Two coupled potential curves

(a) A particle on the line with two internal states has H = −d²/dx² + [[V₁, C], [C, V₂]] (ħ²/2m = 1), with V₁ = x², V₂ = 4x² + 4 and C = x/2. Enclose its lowest energy E₀.
(b) As in (a), with C = x.
(c) As in (a), with C = 2x.

Bounds are rounded outwards (lower ones down, upper ones up). Gaps and percentages come from the rounded numbers as printed.

(a) Each channel obeys −d²/dx² ≥ W′ − W² with a W of its own. So with Uᵢ = Vᵢ + Wᵢ′ − Wᵢ², H ≥ E if U₁ > E and (U₁ − E)(U₂ − E) ≥ C² everywhere.

Take W₁ = W₂ = 24x/25, and E = 19/20. Then
  U₁ − E = 49x²/625 + 1/100
  U₂ − E = 1924x²/625 + 401/100
  (U₁ − E)(U₂ − E) − C² = 94276x⁴/390625 + 1487x²/15625 + 401/10000
so E₀ ≥ 19/20 = 0.95.

Upper bound. Put exp(−a(x − bᵢ)²/2) in channel i, with overlap exp(−a(b₁ − b₂)²/4). For a = 1, b₁ = 0 and b₂ = 1, the channels' energies are 1/2 + 1/2 = 1 and 1/2 + 2 + 8 = 21/2, and their coupling is e^(−1/4)/4. So E₀ ≤ 23/4 − √((19/4)² + e^(−1/2)/16) < 0.9961.

So 0.9500 ≤ E₀ ≤ 0.9961, a gap of 4.7% of the height above the lower adiabatic curve's minimum (0.987). Numerically (uncertified) E₀ ≈ 0.98719. On the same scale the lower bound misses it by 3.8%, and the upper by 0.90%.

(b) Take W₁ = W₂ = 9x/10, and E = 22/25. Then
  U₁ − E = 19x²/100 + 1/50
  U₂ − E = 319x²/100 + 201/50
  (U₁ − E)(U₂ − E) − C² = 6061x⁴/10000 − 431x²/2500 + 201/2500 = (6061/10000)(x² − 862/6061)² + 413/6061
so E₀ ≥ 22/25 = 0.88.

For a = 1, b₁ = 0 and b₂ = 1, the channels' energies are 1/2 + 1/2 = 1 and 1/2 + 2 + 8 = 21/2, and their coupling is e^(−1/4)/2. So E₀ ≤ 23/4 − √((19/4)² + e^(−1/2)/4) < 0.985.

So 0.880 ≤ E₀ ≤ 0.985, a gap of 11% of the height above the lower adiabatic curve's minimum (0.948). Numerically (uncertified) E₀ ≈ 0.9484. On the same scale the lower bound misses it by 7.2%, and the upper by 3.9%.

(c) Take W₁ = W₂ = 3x/4, and E = 3/5. Then
  U₁ − E = 7x²/16 + 3/20
  U₂ − E = 55x²/16 + 83/20
  (U₁ − E)(U₂ − E) − C² = 385x⁴/256 − 267x²/160 + 249/400 = (385/256)(x² − 1068/1925)² + 1536/9625
so E₀ ≥ 3/5 = 0.6.

For a = 1, b₁ = 0 and b₂ = 1, the channels' energies are 1/2 + 1/2 = 1 and 1/2 + 2 + 8 = 21/2, and their coupling is e^(−1/4). So E₀ ≤ 23/4 − √((19/4)² + e^(−1/2)) < 0.937.

So 0.600 ≤ E₀ ≤ 0.937, a gap of 43% of the height above the lower adiabatic curve's minimum (0.787). Numerically (uncertified) E₀ ≈ 0.7871. On the same scale the lower bound misses it by 24%, and the upper by 19%.